Relaxation of a shock in a biased exclusion process with up to 2 particles a site

A particle hops from a site with a to a neighbour with b at rate u(a)v(b) times 25/26 to the right and 1/26 to the left, where u(1…2) = 3, 1 and v(0…1) = 4, 3. Detailed balance makes minus the generator similar to a symmetric H = Σhᵢ on the infinite chain. Bound Δ, the infimum of its positive spectrum over finite changes to the empty chain, the full chain and the kink that is empty on the left and full on the right.

All bounds are rounded outwards (lower ones down, upper ones up). The percentage width comes from the printed bounds, as does the percentage after “more than”, which is rounded up.

By occupations, minus the generator has these nonzero blocks on one bond:
01 10: [[6,−6], [−150,150]]/13, eigenvalues 0, 12
02 11 20: [[4,−4,0], [−225,234,−9], [0,−100,100]]/26, eigenvalues 0, 47/13, 122/13
12 21: [[3,−3], [−75,75]]/26, eigenvalues 0, 3
The largest eigenvalue of any block is at most 12. The slowest blocks on two bonds are
001 010 100: [[6,−6,0], [−150,156,−6], [0,−150,150]]/13, eigenvalues 0, 126/13, 186/13
002 011 020 101 110 200: [[4,−4,0,0,0,0], [−225,246,−9,−12,0,0], [0,−100,104,0,−4,0], [0,−300,0,312,−12,0], [0,0,−225,−300,534,−9], [0,0,0,0,−100,100]]/26, eigenvalues 0, 3.61, 3.81, 8.35, 12.9, …
012 021 102 111 120 201 210: [[15,−3,−12,0,0,0,0], [−75,79,0,−4,0,0,0], [−300,0,304,−4,0,0,0], [0,−225,−225,468,−9,−9,0], [0,0,0,−100,103,0,−3], [0,0,0,−100,0,112,−12], [0,0,0,0,−75,−300,375]]/26, eigenvalues 0, 3.04, 3.59, 4.00, 12.0, …
022 112 121 202 211 220: [[4,−4,0,0,0,0], [−225,237,−3,−9,0,0], [0,−75,78,0,−3,0], [0,−100,0,104,−4,0], [0,0,−75,−225,309,−9], [0,0,0,0,−100,100]]/26, eigenvalues 0, 2.86, 3.55, 3.81, 9.52, …
122 212 221: [[3,−3,0], [−75,78,−3], [0,−75,75]]/26, eigenvalues 0, 63/26, 93/26

Upper bounds. A lone particle or hole has the band w(1 − (5/13)cos k), with w = 12 or 3, so Δ ≤ 24/13. A kink's sector has exactly one zero mode, so by min–max the second level of any truncation is at least Δ. The configurations …00122…, …001022…, …002122…, …0010022…, …0011122…, …0022122… give [[15,−12,−3,0,0,0], [−300,316,0,−12,−4,0], [−75,0,82,0,−4,−3], [0,−300,0,316,0,0], [0,−225,−225,0,483,0], [0,0,−75,0,0,82]]/26, whose lowest level is about 0.00200 and whose second is at most 2.61. A droplet, a few particles in the empty chain or holes in the full one, has no zero mode, so its first level counts. It is taken up to translation, at k = 0. Keeping more and more configurations:
sector of | configurations kept | Δ ≤ | seconds, including any abandoned larger truncations
…0022… | 5, 19, 147 | 3.50, 2.31, 1.96 | 0.4
…00122… | 6, 22, 164 | 2.61, 2.13, 1.927 | 0.8
…00200… | 3, 5, 9, 15, 31 | 3.68, 3.68, 3.68, 3.68, 3.68 | 0.05
…002100… | 8, 19, 53, 134, 526 | 3.87, 3.85, 3.85, 3.85, 3.85 | 1
…22022… | 3, 5, 9, 15, 31 | 3.35, 3.34, 3.34, 3.34, 3.34 | 0.06
…220122… | 8, 19, 53, 134, 526 | 3.65, 3.65, 3.65, 3.65, 3.65 | 1

Lower bounds. Let εₘ be the least nonzero level of m consecutive terms with open ends. Terms more than 1 apart commute, so their products are ≥ 0, and ‖h‖ ≤ 12. Squaring the block and adding its translates, as Knabe did, then gives Δ ≥ (mεₘ − 12)/(m − 1), which no length below makes positive. Gosset and Mozgunov's weights j(m + 1 − j) on the terms give (28/27)(ε₆ − 9/7) at m = 6. More flexibly, a semidefinite program makes Σᵢⱼhᵢhⱼ/(m − |i − j|) − γΣhᵢ/m + Y⊗1 − 1⊗Y ≥ 0 on the block, where Y acts on the excited states of m − 1 terms, within each class of strings that they connect. Over all translates Y cancels and only distant products are missing, so H² ≥ γH and Δ ≥ γ.
m | largest matrix | εₘ ≥ | particles in it | Gosset–Mozgunov | unknowns in Y | γ | seconds
2 | 7 | 63/26 | 5 | none | 5 | 1.84615 | 0.03
3 | 19 | 2.184 | 7 | none | – | not run | <0.01
4 | 51 | 2.066 | 9 | none | – | not run | 0.01
5 | 141 | 2.000 | 11 | 5/16 | – | not run | 0.05
6 | 393 | 1.960 | 13 | 0.699 | – | not run | 0.4

At m = 2, setting Y = 0 costs under 0.1% of γ.

So 1.84615 ≤ Δ ≤ 24/13, a width of under 0.001% of the upper bound. No kink or droplet has a positive level more than 0.00021% below the lower of the lone particle's and hole's bands.